Freezing one spin at a time: a lower bound for a 12-site piece of the triangular lattice in the Hubbard model

The sites, with one orbital each, lie on a triangular grid:

 1   2   3       4
   5   6   7   8   9  10
            11      12

The 18 nearest-neighbour bonds are 1–2–3, 5–6–7–8–9–10, 1–5, 2–5, 2–6, 3–6, 3–7, 4–8, 4–9, 7–11, 8–11, 9–12 and 10–12. The Hamiltonian is H = −t Σ hᵢⱼ + U Σ nᵢ↑nᵢ↓, where hᵢⱼ = Σσ (c†ᵢσ cⱼσ + h.c.) hops along a bond. Here t = 1 and U = 1, so energies are in units of t.

We bound E₀, the lowest energy of this finite lattice model with 10 electrons, from below using only 12×12 matrices.

Bounds are rounded outwards (lower ones down, upper ones up), unless marked “about”. Gaps and percentages come from the printed numbers.

The one-electron levels are −3.326, −2.714, −1.801, −0.924, −0.305, 0.460, 1 (twice), 1.326, 1.591, 1.660 and 2.032, so 10 free electrons close a shell below a gap of 0.765. Minimizing the one-body part and the interaction separately gives about −18.14. From above, the best determinant found gives −16.0091 and a Lanczos vector of spin 0 over 627,264 determinants gives E₀ ≤ −16.1763, a correlation energy of 0.1672.

Every multiplet has a state with five electrons of each spin. Write H = H↑ + H↓, where H↑ has the up spins' one-body terms and half of the interaction. The down electrons don't move in H↑ (a Falicov–Kimball model), so its minimum is found by freezing them on five sites, raising those by 0.5, and filling the lowest five levels. H↓ has the same minimum. There are 792 patterns, in 582 symmetry classes, and all were bounded in interval arithmetic in 0.02 s. These are the lowest eight and the highest two. A bond is cut if just one of its ends holds a frozen electron.

frozen on | equivalent patterns | bonds cut | moving electrons there | energy ≥
{2, 5, 6, 9, 10} | 2 | 9 | 1.56 | −8.2259
{2, 5, 6, 7, 10} | 2 | 9 | 1.55 | −8.2245
{2, 5, 6, 8, 10} | 2 | 11 | 1.56 | −8.2235
{2, 5, 6, 7, 9} | 1 | 11 | 1.58 | −8.2191
{2, 5, 6, 8, 9} | 1 | 11 | 1.59 | −8.2155
{1, 2, 6, 9, 10} | 2 | 10 | 1.55 | −8.2109
{2, 3, 5, 6, 10} | 2 | 6 | 1.60 | −8.2107
{2, 5, 6, 7, 8} | 1 | 9 | 1.61 | −8.2083
{1, 4, 7, 8, 11} | 1 | 6 | 2.11 | −7.9517
{4, 7, 8, 9, 11} | 1 | 4 | 2.22 | −7.9348

With {2, 5, 6, 9, 10} frozen, the filled levels are −3.096, −2.469, −1.611, −0.807 and −0.243, and the next is 0.745. Before rounding, the filled levels add up to the table's first energy, so E₀ ≥ 2×(−8.2259) = −16.4518. That closes 86% of the distance from −18.14 to the upper bound and leaves 165% of the correlation energy.

Nothing yet makes the frozen and the moving electrons share one density, as the two spins do at Sᶻ = 0 in any multiplet. Adding Σ wᵢ(nᵢ↑ − nᵢ↓) to H↑ and subtracting it from H↓ leaves H unchanged, and keeps the halves mirror images. A moving electron now pays wᵢ and a frozen one −wᵢ. The table gives mean densities per spin and site for the pattern above, each rounded on its own, and tuned values of w, with w₁ = 0.

equivalent sites | frozen | moving | trial state | w
1 | 0 | 0.49 | 0.43 | 0
2 | 1 | 0.29 | 0.32 | −0.03
3 | 0 | 0.47 | 0.42 | 0
4 | 0 | 0.60 | 0.53 | 0.07
5 | 1 | 0.30 | 0.36 | −0.03
6 | 1 | 0.29 | 0.34 | −0.03
7 | 0 | 0.42 | 0.42 | 0.01
8 | 0 | 0.43 | 0.43 | 0.02
9 | 1 | 0.35 | 0.41 | 0.01
10, 12 | 1/2 | 0.41 | 0.42 | 0
11 | 0 | 0.53 | 0.50 | 0.05

lowest patterns now | bonds cut | filled levels' sum ≥ | Σw over the pattern | energy ≥
{1, 2, 6, 8, 9} | 12 | −8.1446 | −0.03 | −8.1146
{2, 7, 8, 9, 10} | 12 | −8.1045 | 0.01 | −8.1145
{2, 3, 8, 9, 10} | 11 | −8.1142 | 0 | −8.1142
{1, 6, 8, 9, 10} | 12 | −8.1137 | 0 | −8.1137
{1, 2, 6, 8, 10} | 12 | −8.1536 | −0.04 | −8.1136
{1, 6, 9, 10, 11} | 12 | −8.0835 | 0.03 | −8.1135

So E₀ ≥ 2×(−8.1146) = −16.2292, and the gap shrinks by 81%, to 32% of the correlation energy. For other U and electron numbers N the same steps give:

U | N | a lowest pattern at w = 0 | bonds cut | E₀ ≥ | with tuned w | E₀ ≤ (determinant)
−4 | 10 | {3, 4, 5, 10, 11} | 12 | −30.276 | −29.826 | −27.503
0.5 | 10 | {2, 5, 6, 9, 10} | 9 | −17.264 | −17.142 | −17.072
2 | 10 | {1, 2, 6, 8, 10} | 12 | −15.023 | −14.732 | −13.890
4 | 10 | {1, 2, 6, 8, 10} | 12 | −12.944 | −12.645 | −10.281
8 | 10 | {1, 4, 6, 10, 11} | 12 | −10.622 | −10.361 | −7.065
16 | 10 | {1, 4, 6, 10, 11} | 12 | −8.970 | −8.487 | −5.141
1 | 4 | {1, 11} | 4 | −11.938 | −11.746 | −11.690
1 | 6 | {1, 3, 4} | 7 | −15.268 | −14.979 | −14.877
1 | 8 | {2, 4, 6, 11} | 10 | −16.515 | −16.342 | −16.170
1 | 12 | {2, 7, 8, 9, 10, 12} | 10 | −14.878 | −14.412 | −14.134
1 | 14 | {2, 4, 6, 7, 8, 9, 11} | 8 | −12.043 | −11.654 | −11.250
1 | 16 | {2, 3, 4, 5, 6, 7, 8, 9} | 6 | −8.762 | −7.969 | −7.666